Casimir inequalities for a spin-(1, 1, ½) Heisenberg strip with three sites, two pentagons and one hexagon per cell

Each cell n ∈ ℤ has spins aₙ, bₙ and cₙ of lengths 1, 1 and ½ (ħ = 1), and

H = Σₙ [aₙ·bₙ + 2 (aₙ·bₙ₊₁ + bₙ·cₙ₊₁ + cₙ·aₙ₊₂) + cₙ·cₙ₊₁].

Bound the ground-state energy per cell, e, in exact rationals by adding angular momenta.

Bounds are rounded outwards (lower ones down, upper ones up), but a fraction's decimal after ≈ is rounded to the nearest. The gap and percentages come from the printed bounds.

Averaged over n, let x = ⟨aₙ·bₙ⟩, y = ⟨aₙ·bₙ₊₁⟩, z = ⟨bₙ·cₙ₊₁ + cₙ·aₙ₊₂⟩/2 and u = ⟨cₙ·cₙ₊₁⟩, so that e = x + 2y + 4z + u. A block here is two groups of spins, with one coupling inside each and one between them. The pairs in a group of total length A add up to [A(A + 1) − Σs(s + 1)]/2, and groups of lengths A ≥ B have a scalar product in [−B(A + 1), AB]. A block's lowest level, averaged over its images under the lattice's symmetries, is a linear inequality on the means, and a linear program combines these.

Single bonds give x ≥ −2, y ≥ −2, z ≥ −1 and u ≥ −3/4, so e ≥ −2 − 4 − 4 − 3/4 = −43/4 = −10.75.

Blocks of three spins:
- a₁·(b₁ + b₂) ≥ −1×(2 + 1), so x + y ≥ −3 (the last optimum had −4).
- b₂·(a₁ + c₃) ≥ −1×(3/2 + 1), so y + z ≥ −5/2 (was −3).
- c₂·(b₁ + a₄) ≥ −½×(2 + 1), so z ≥ −3/4 (was −1).
- c₂·(b₁ + c₁) ≥ −½×(3/2 + 1), so z + u ≥ −5/4 (was −7/4).
Then e = (x + y) + (y + z) + 2z + (z + u) ≥ −3 − 5/2 − 3/2 − 5/4 = −33/4 = −8.25. An optimal point is x = −5/4, y = −7/4, z = −3/4, u = −1/2.

Blocks of four spins:
- b₂·(a₁ + a₂ + c₃) ≥ −1×(5/2 + 1), so x + y + z ≥ −7/2 (was −15/4).
- c₂·(b₁ + c₁ + a₄) ≥ −½×(5/2 + 1), so 2z + u ≥ −7/4 (was −2).
Then e = (x + y + z) + (y + z) + (2z + u) ≥ −7/2 − 5/2 − 7/4 = −31/4 = −7.75. An optimal point is x = −1, y = −11/6, z = −2/3, u = −5/12. Such blocks of five or six gain nothing in x, y, z and u alone.

Bring in the uncoupled p = ⟨aₙ·cₙ₊₁ + cₙ·bₙ₊₂⟩/2 and q = ⟨aₙ·cₙ₊₂ + cₙ·bₙ₊₃⟩/2, which must cancel in the end:
- With b₂ + c₃ of length ½ or 3/2, (a₁ + a₂)·(b₂ + c₃) + 2 b₂·c₃ is at least −3/2 − 2 = −7/2 or −9/2 + 1 = −7/2, so x + y + 2z + p + q ≥ −7/2.
- With c₂ + c₃ of length 0 or 1, −a₁·(c₂ + c₃) + c₂·c₃ is at least 0 − 3/4 = −3/4 or −1 + 1/4 = −3/4, so u − p − q ≥ −3/4.
Then e = (x + y + 2z + p + q) + (y + z) + z + (u − p − q) ≥ −7/2 − 5/2 − 3/4 − 3/4 = −15/2 = −7.5. An optimal point is x = −3/4, y = −7/4, z = −3/4, u = −1/4, p = 0, q = 1/2.

Bring in the uncoupled r = ⟨aₙ·aₙ₊₁ + bₙ·bₙ₊₁⟩/2, which must cancel in the end:
- With a₁ + a₂ + c₃ of length ½, 3/2 or 5/2, 5 b₂·(a₁ + a₂ + c₃) + 2 (a₁·a₂ + a₁·c₃ + a₂·c₃) is at least −5 − 4 = −9, −25/2 − 1 = −27/2 or −35/2 + 4 = −27/2, so 5x + 5y + 5z + 2p + 2q + 2r ≥ −27/2.
- (a₁ + b₂ + c₃)² ≥ 3/4 (spin ½ or more) puts its three pairs' sum at or above (3/4 − 2×2 − 3/4)/2, so y + z + q ≥ −2.
- With a₂ + c₃ of length ½ or 3/2, −3 a₁·(a₂ + c₃) + 2 a₂·c₃ is at least −3/2 − 2 = −7/2 or −9/2 + 1 = −7/2, so 2p − 3q − 3r ≥ −7/2.
Then e = (1/5)(5x + 5y + 5z + 2p + 2q + 2r) + (1/3)(y + z) + (2/3)(y + z + q) + (4/3)z + (1/3)(2z + u) + (2/3)(u − p − q) + (2/15)(2p − 3q − 3r) ≥ −27/10 − 5/6 − 4/3 − 1 − 7/12 − 1/2 − 7/15 = −89/12 ≈ −7.4167. An optimal point is x = −2/3, y = −7/4, z = −3/4, u = −1/4, p = 0, q = 1/2, r = 2/3.

All two-group blocks of up to six among nine consecutive spins (ordered a₁, b₁, c₁, a₂, …), with 16 unknowns, give e ≥ −7.2917 from 15 inequalities, a separate certificate that is not printed. The uncoupled p, q and r were picked with hindsight, by trying subsets of the means in this program's certificate.

From above, take products of blocks in which two groups at full length are coupled to their least total spin. The projection theorem gives the moments, and a bond between blocks has their product. Periods of 1, 2 and 3 cells were searched.
- Single spins, repeated every two cells: point a₁, a₂, c₂ up and b₁, c₁, b₂ down. Then x = −1, y = −1, z = (−2×1/2 + 2×1/2)/4 = 0 and u = −1/4, so e ≤ −13/4 = −3.25.
- Pairs, repeated every two cells: couple a₁ with b₂ to a singlet, so that ⟨a₁·b₂⟩ = −2; likewise a₂ with b₃; couple c₁ with c₂ to a singlet, so that ⟨c₁·c₂⟩ = −3/4. Then x = 0, y = −2, z = 0 and u = (−3/4 + 0)/2 = −3/8, so e ≤ −35/8 = −4.375.
- Up to five spins, repeated every three cells: couple a₁ + c₃ (spin 3/2) with b₂ to total spin ½, pointing up, so that ⟨a₁·b₂⟩ = −5/3, ⟨b₂·c₃⟩ = −5/6, ⟨aᶻ₁⟩ = 5/9, ⟨cᶻ₃⟩ = 5/18 and ⟨bᶻ₂⟩ = −1/3; couple c₁ + b₄ (spin 3/2) with a₃ + c₅ (spin 3/2) to a singlet, so that, for example, ⟨c₁·c₅⟩ = −5/12, ⟨a₃·b₄⟩ = −5/3 and ⟨c₁·a₃⟩ = −5/6; couple a₂ with b₃ to a singlet, so that ⟨a₂·b₃⟩ = −2. Then x = 0, y = (−2×5/3 − 2)/3 = −16/9, z = (−3×5/6 + 3×0)/6 = −5/12 and u = 0, so e ≤ −47/9 ≈ −5.2222.

Numerically, weighted clusters of 9 spins certify e ≥ −7.680 (0.09 s for the best cluster tried), and a matrix-product state of bond dimension 32 certifies e ≤ −6.215 (2 s). The gap between the rational bounds −7.2917 (from all two-group blocks) and −47/9 is 2.07, about 33% of |e| ≈ 6.215.

The matrix-product state has x = −0.7970, y = −1.4146, z = −0.6699, u = 0.0901, p = 0.2601, q = 0.3882 and r = 0.5255 (uncertified). Its excess over −89/12, which includes its own error, is the sum of each inequality's slack times its multiplier:

inequality | slack | multiplier | product
5x + 5y + 5z + 2p + 2q + 2r ≥ −27/2 | 1.4401 | 1/5 | 0.2880
y + z ≥ −5/2 | 0.4155 | 1/3 | 0.1385
y + z + q ≥ −2 | 0.3037 | 2/3 | 0.2025
z ≥ −3/4 | 0.0801 | 4/3 | 0.1068
2z + u ≥ −7/4 | 0.5003 | 1/3 | 0.1668
u − p − q ≥ −3/4 | 0.1918 | 2/3 | 0.1279
2p − 3q − 3r ≥ −7/2 | 1.2791 | 2/15 | 0.1705

These products, from the rounded means, add up to 1.2010.

With coupling J on the x and u bonds, e = Jx + 2y + 4z + Ju. Keep to coupled pairs. Other blocks then matter too:
- c₂·(b₁ + c₁ + c₃ + a₄) ≥ −½×(3 + 1), so z + u ≥ −1.
- c₂·(c₁ + c₃) ≥ −½×(1 + 1), so u ≥ −1/2.
- b₁·(a₁ + c₂) ≥ −1×(3/2 + 1), so x + z ≥ −5/2.

J | optimal x, y, z, u | e ≥
0 to 2 | −1, −7/4, −3/4, −1/4 | −13/2 − (5/4)J
2 to 8 | −2, −1, −1/2, −1/2 | −4 − (5/2)J